Casimir bounds for a Heisenberg magnet in a field on an infinite decorated chain of three sites per cell

Site i has spin sᵢ and spin vector Sᵢ (ħ = 1). H is the sum of h over all shifts of the site numbers by multiples of 3. Enclose the ground-state energy per cell, e₀, for
  h = 2S₁·S₂ + 2S₁·S₅ + 2S₂·S₃ + 2S₂·S₅ + 5S₃·S₅ + S₃·S₆ − 10(S₁ᶻ + S₂ᶻ + S₃ᶻ), with spin 1/2 on sites 1 and 2; 1 on site 3

Bounds are rounded outwards (lower ones down, upper ones up). Percentages come from the rounded numbers as printed.

Giving each term its own lowest eigenvalue, e₀ ≥ −67/2. Larger blocks can do better, and the addition of angular momenta solves some of them. Translates of a term count as the same term.

If the spins of two groups of sites add up to p ≥ q, the scalar product of their spin vectors is at least −q(p + 1). Two groups of sites whose spins add up to p and q have, at total spin S, a scalar product of at least [S(S+1) − p(p+1) − q(q+1)]/2. When a block's field μ equals one of its allowed values of S, S(S+1)/2 − μS is least there. Allowing single bonds to take shares of the field, write h as the sum of the left sides in
  6(−S₁ᶻ) ≥ −3
  2[S₁·S₂ − (S₁ + S₂)ᶻ] ≥ 2[(2 − 2·(3/4))/2 − 1] = −3/2
  2[S₁·S₅ − (S₁ + S₅)ᶻ] ≥ −3/2
  2S₅·S₂ ≥ −2·(1/2)·(3/2) = −3/2
  S₅·S₃ ≥ −(1/2)·2 = −1
  4[S₅·S₃ − (3/2)(S₃ + S₅)ᶻ] ≥ 4[(15/4 − 3/4 − 2)/2 − 9/4] = −7
  2S₂·S₃ ≥ −2·(1/2)·2 = −2
  S₆·S₃ − 2(S₃ + S₆)ᶻ ≥ (6 − 2·2)/2 − 4 = −3
The shared terms add up: −6 − 2 − 2 = −10 for S₁ᶻ; −2 − 2 − 4·(3/2) = −10 for S₂ᶻ; 1 + 4 = 5 for S₃·S₅; −4·(3/2) − 1·4 = −10 for S₃ᶻ. So e₀ ≥ −41/2 = −20.5.

Allowing stars (a site with some of its neighbours), write h as the sum of the left sides in
  4(−S₁ᶻ) ≥ −2
  (1/11)[S₅·S₂ − (S₂ + S₅)ᶻ] ≥ (1/11)[(2 − 2·(3/4))/2 − 1] = −3/44
  (71/22)[S₅·S₃ − (3/2)(S₃ + S₅)ᶻ] ≥ (71/22)[(15/4 − 3/4 − 2)/2 − 9/4] = −497/88
  (5/22)[S₂·S₃ − (3/2)(S₂ + S₃)ᶻ] ≥ (5/22)[(15/4 − 3/4 − 2)/2 − 9/4] = −35/88
  S₆·S₃ − 2(S₃ + S₆)ᶻ ≥ −3
  2[S₅·(S₁ + S₄) − (3/2)(S₁ + S₄ + S₅)ᶻ] ≥ 2[(15/4 − 3/4 − 2)/2 − 9/4] = −7/2
  (21/22)S₅·(S₂ + S₃ + S₆ + S₈) ≥ −(21/22)·(1/2)·4 = −21/11
  (9/11)[S₃·(S₂ + S₅) − (S₂ + S₃ + S₅)ᶻ] ≥ (9/11)[(2 − 2·2)/2 − 1] = −18/11
Here −4 − 2·3 = −10 for S₁ᶻ; 1/11 + (21/22)·2 = 2 for S₂·S₅; −(1/11)·2 − (71/22)·(3/2) − (5/22)·(3/2) − 2·(3/2) − (9/11)·2 = −10 for S₂ᶻ; 71/22 + 21/22 + 9/11 = 5 for S₃·S₅; −(71/22)·(3/2) − (5/22)·(3/2) − 1·4 − 9/11 = −10 for S₃ᶻ; 5/22 + 21/22 + 9/11 = 2 for S₂·S₃. So e₀ ≥ −799/44 ≥ −18.1591.

Over all pairs of a group with total spin S, Σ Sᵢ·Sⱼ = [S(S+1) − Σ sᵢ(sᵢ+1)]/2. Allowing fully connected groups, write h as the sum of the left sides in
  (5/4)(−S₁ᶻ) ≥ −5/8
  (9/8)[S₅·S₃ − (3/2)(S₃ + S₅)ᶻ] ≥ (9/8)[(15/4 − 3/4 − 2)/2 − 9/4] = −63/32
  (5/8)[S₅·(S₁ + S₄) − (3/2)(S₁ + S₄ + S₅)ᶻ] ≥ (5/8)[(15/4 − 3/4 − 2)/2 − 9/4] = −35/32
  (11/8)[S₅·(S₁ + S₃ + S₄) − (5/2)(S₁ + S₃ + S₄ + S₅)ᶻ] ≥ (11/8)[(35/4 − 3/4 − 6)/2 − 25/4] = −231/32
  (1/2)S₅·(S₂ + S₃ + S₈) ≥ −(1/2)·(1/2)·3 = −3/4
  S₂·S₃ + S₂·S₅ + S₃·S₅ − (S₂ + S₃ + S₅)ᶻ ≥ (2 − 2·(3/4) − 2)/2 − 1 = −7/4
  (9/16)[S₃·S₅ + S₃·S₆ + S₅·S₆ − (3/2)(S₃ + S₅ + S₆)ᶻ] ≥ (9/16)[(15/4 − 2·2 − 3/4)/2 − 9/4] = −99/64
  (7/16)[S₃·S₅ + S₃·S₆ + S₅·S₆ − (5/2)(S₃ + S₅ + S₆)ᶻ] ≥ (7/16)[(35/4 − 2·2 − 3/4)/2 − 25/4] = −119/64
Here −5/4 − (5/8)·3 − (11/8)·5 = −10 for S₁ᶻ; 9/8 + 11/8 + 1/2 + 1 + 9/16 + 7/16 = 5 for S₃·S₅; −(9/8)·(3/2) − (5/8)·(3/2) − (11/8)·(5/2) − 1·2 − (9/16)·(3/2) − (7/16)·(5/2) = −10 for S₂ᶻ; −(9/8)·(3/2) − (11/8)·(5/2) − 1 − (9/16)·3 − (7/16)·5 = −10 for S₃ᶻ; 5/8 + 11/8 = 2 for S₁·S₅, S₁·S₂; (1/2)·2 + 1 = 2 for S₂·S₅; 1 + 9/16 + 7/16 = 2 for S₂·S₃; 9/16 + 7/16 = 1 for S₃·S₆. So e₀ ≥ −269/16 = −16.8125. Allowing bipartite blocks (two groups with every bond between them) gains nothing.

For an upper bound, take the state, repeated every six sites, with
  S₅ and S₃ + S₈ (spin 3/2) coupled to spin 1 up, with scalar product −5/4 and ⟨S₃ᶻ⟩ = 5/6, ⟨S₅ᶻ⟩ = −1/4, ⟨S₈ᶻ⟩ = 5/12
  S₁ᶻ = S₄ᶻ = 1/2, S₆ᶻ = 1
In a group of sites at its largest spin p, Sᵢ acts as sᵢ/p times the group's spin, and an inner bond gives sᵢsⱼ. The moments follow from a rule: if spins p and q are coupled to total spin S with Sᶻ = S, the first has the mean z component [S(S+1) + p(p+1) − q(q+1)]/(2S + 2). A bond between separate factors of the state gives ⟨Sᵢᶻ⟩⟨Sⱼᶻ⟩. Two cells give e₀ ≤ [2·(1/2)·(5/12) + 2·(1/2)·(−1/4) + 2·(5/12)·(5/6) + 2·(5/12)·(−1/4) + 5·(−5/6) + 5/6 + 2·(1/2)·(−1/4) + 2·(1/2)·(5/12) + 2·(−1/4) + 2·(−5/12) + 5·(5/12) + 5/6 − 10·3]/2 = −2227/144 ≤ −15.4652.

Hence −16.8125 ≤ e₀ ≤ −15.4652, a gap of 8.7% of the trial energy's depth below the spectrum's mean (at 0). A ring of 9 sites gives −15.572 (uncertified).